A quantum dot of 15 unit cubes in four layers

Layer 1:
· · · ·
· A · ·
· · · ·
· · · ·

Layer 2:
· · B ·
C D E F
G H · ·
I · · ·

Layer 3:
· · · ·
J K L M
N · · ·
· · · ·

Layer 4:
· · · ·
O · · ·
· · · ·
· · · ·

Layers are stacked along z, with x to the right and y up the page. Bound the lowest eigenvalue λ of the continuum −∇² in the union of A to O, with ψ = 0 on its surface. Which shared faces matter most to the lower bound?

Bounds are rounded outwards (lower ones down, upper ones up). Gaps and losses come from the printed bounds.

Enlarging the dot lowers λ, so the enclosing 4×4×4 box gives λ ≥ π²(1/16 + 1/16 + 1/16) ≥ 1.850. The ball of the same volume 15, with a radius just under 1.5300, lies lower too (Faber–Krahn), so λ ≥ π²/1.5300² ≥ 4.216. Along a wall-to-wall chord of length ℓ, the kinetic energy is at least π²/ℓ² per unit probability. Summed over the axis-parallel chords through a point, 1/ℓ² is 1/16 + 1/9 + 1/9 = 41/144 in C; 1/16 + 1/9 + 1/4 = 61/144 in D and J; 1/16 + 1/4 + 1/4 = 9/16 in E; 1/9 + 1/4 + 1/4 = 11/18 in G; 1/16 + 1/9 + 1 = 169/144 in K; 1/16 + 1/4 + 1 = 21/16 in F, L and M; and no less in A, B, H, I, N and O. So λ ≥ 41π²/144 ≥ 2.810.

A plane section, which costs at least its own lowest level (certified separately), can replace two of the chords. Each cube then pays for its section and for the chord normal to it.

normal | sections and their lower bounds | a cheapest cube | λ ≥
x | CGIJNO 4.48; ADHK 8.10; BEL 9.58; FM 12.33 | C: 4.48 + π²/16 | 5.09
y | ACDEFJKLMO 2.84; GHN 9.58; B, I 19.73 | C: 2.84 + π²/9 | 3.93
z | BCDEFGHI 4.46; JKLMN 9.31; A, O 19.73 | C: 4.46 + π²/9 | 5.55

The inscribed 4×1×2 box CDEFJKLM gives λ ≤ 21π²/16 ≤ 12.96. A better trial state mixes the normalized ground states of four boxes, each extended by zero: u₁ on CDEFJKLM (4×1×2, level 12.96), u₂ on CDGH (2×2×1, level 14.81), u₃ on CGJN (1×2×2, level 14.81) and u₄ on BE (1×2×1, level 22.21). Where they overlap, (∫uᵢuⱼ, ∫∇uᵢ·∇uⱼ) is (0.216, 1.21) for u₁u₂; (0.144, 0.800) for u₁u₃; (0.208, 1.16) for u₁u₄; (0.360, 2.67) for u₂u₃. These are rounded to the safe side, and ψ = 10u₁ + 6u₂ + 5u₃ + u₄ has ∫ψ² ≥ 228.08 and ∫|∇ψ|² ≤ 2630.22, so λ ≤ 11.54.

Hersch's method gives each shared face its own number p, and adds p∫ψ² over that face to the energy on one side and −p∫ψ² on the other, which changes nothing in total. Each cube then separates into intervals with these Robin coefficients at their ends (∞ at walls), and λ is at least the lowest cube's level. The table gives each interval's two coefficients and its ground state, with rounded constants and coordinates measured within the cube, and adds up the exact levels, each rounded down.

cube | x ends: ground state | y | z | level ≥
A | (∞, ∞): sin(πx) | (∞, ∞): sin(πy) | (∞, −3.3): sinh(3.29z) | 9.86 + 9.86 − 10.83 = 8.89
B | (∞, ∞): sin(πx) | (−3.3, ∞): sinh(3.29(1−y)) | (∞, ∞): sin(πz) | 9.86 − 10.83 + 9.86 = 8.89
C | (∞, −0.1): sin(1.50x) | (0.4, ∞): sin(1.79(1−y)) | (∞, 0.5): sin(1.84z) | 2.26 + 3.20 + 3.37 = 8.83
D | (0.1, 1.4): cos(1.03x − 0.097) | (1.6, ∞): sin(2.20(1−y)) | (3.3, 1.1): sin(1.68z + 0.47) | 1.06 + 4.83 + 2.82 = 8.71
E | (−1.4, 2.1): sinh(1.36(1−x) + 0.77) | (∞, 3.3): sin(2.49y) | (∞, 1.2): sin(2.09z) | −1.86 + 6.22 + 4.37 = 8.73
F | (−2.1, ∞): sinh(2.03(1−x)) | (∞, ∞): sin(πy) | (∞, 0.3): sin(1.74z) | −4.12 + 9.86 + 3.03 = 8.77
G | (∞, 0.6): sin(1.88x) | (3.3, −0.4): sin(0.884y + 0.26) | (∞, 1.2): sin(2.09z) | 3.53 + 0.78 + 4.37 = 8.68
H | (−0.6, ∞): sin(1.05(1−x)) | (∞, −1.6): sinh(1.43y) | (∞, ∞): sin(πz) | 1.10 − 2.04 + 9.86 = 8.92
I | (∞, ∞): sin(πx) | (∞, −3.3): sinh(3.29y) | (∞, ∞): sin(πz) | 9.86 − 10.83 + 9.86 = 8.89
J | (∞, 0.9): sin(1.99x) | (1.1, ∞): sin(2.06(1−y)) | (−0.5, 3.3): sin(0.764(1−z) + 0.23) | 3.97 + 4.24 + 0.58 = 8.79
K | (−0.9, 0.8): cosh(0.920(1−x) + 1.3) | (∞, ∞): sin(πy) | (−1.1, ∞): sinh(0.553(1−z)) | −0.85 + 9.86 − 0.31 = 8.70
L | (−0.8, 1.8): sinh(0.576(1−x) + 0.33) | (∞, ∞): sin(πy) | (−1.2, ∞): sinh(0.790(1−z)) | −0.34 + 9.86 − 0.63 = 8.89
M | (−1.8, ∞): sinh(1.68(1−x)) | (∞, ∞): sin(πy) | (−0.3, ∞): sin(1.35(1−z)) | −2.82 + 9.86 + 1.82 = 8.86
N | (∞, ∞): sin(πx) | (∞, −1.1): sinh(0.553y) | (−1.2, ∞): sinh(0.790(1−z)) | 9.86 − 0.31 − 0.63 = 8.92
O | (∞, ∞): sin(πx) | (∞, ∞): sin(πy) | (−3.3, ∞): sinh(3.29(1−z)) | 9.86 + 9.86 − 10.83 = 8.89

Hence λ ≥ 8.68, set by G, which beats the planes' 5.55. Subdividing tightens this. Each row below uses the optimal p on its grid for the lower bound, and Rayleigh–Ritz with piecewise triquadratic functions for the upper one. Graded parts grow as 1:3:5 from both ends.

parts per side | numbers p | functions | lower | upper | gap/upper | time
1 | 19 | 39 | 8.78 | 10.25 | 14% | 10 ms
2 equal | 256 | 591 | 9.11 | 9.99 | 8.8% | 40 ms
4 equal | 2464 | 6111 | 9.46 | 9.89 | 4.3% | 0.5 s
4 graded | 2464 | 6111 | 9.57 | 9.86 | 2.9% | 0.6 s
6 graded | 8784 | 22319 | 9.69 | 9.85 | 1.6% | 3.8 s

The undivided cubes give 8.787 with optimal p. Here one face at a time is held at p = 0, a plain Neumann cut, and the others are re-optimized.

face | size of its best p | λ ≥ | loss
D–H | 1.59 | 7.986 | 0.801
A–D | 3.32 | 8.076 | 0.711
B–E | 3.32 | 8.454 | 0.333
D–K | 1.08 | 8.458 | 0.329
D–E | 1.41 | 8.481 | 0.306
G–N | 1.23 | 8.527 | 0.260
J–N | 1.12 | 8.572 | 0.215
G–I | 3.32 | 8.577 | 0.210
J–O | 3.32 | 8.600 | 0.187
J–K | 0.89 | 8.623 | 0.164
G–H | 0.68 | 8.674 | 0.113
E–L | 1.26 | 8.694 | 0.093
C–J | 0.52 | 8.707 | 0.080
C–G | 0.43 | 8.732 | 0.055

No other face costs more than the last row.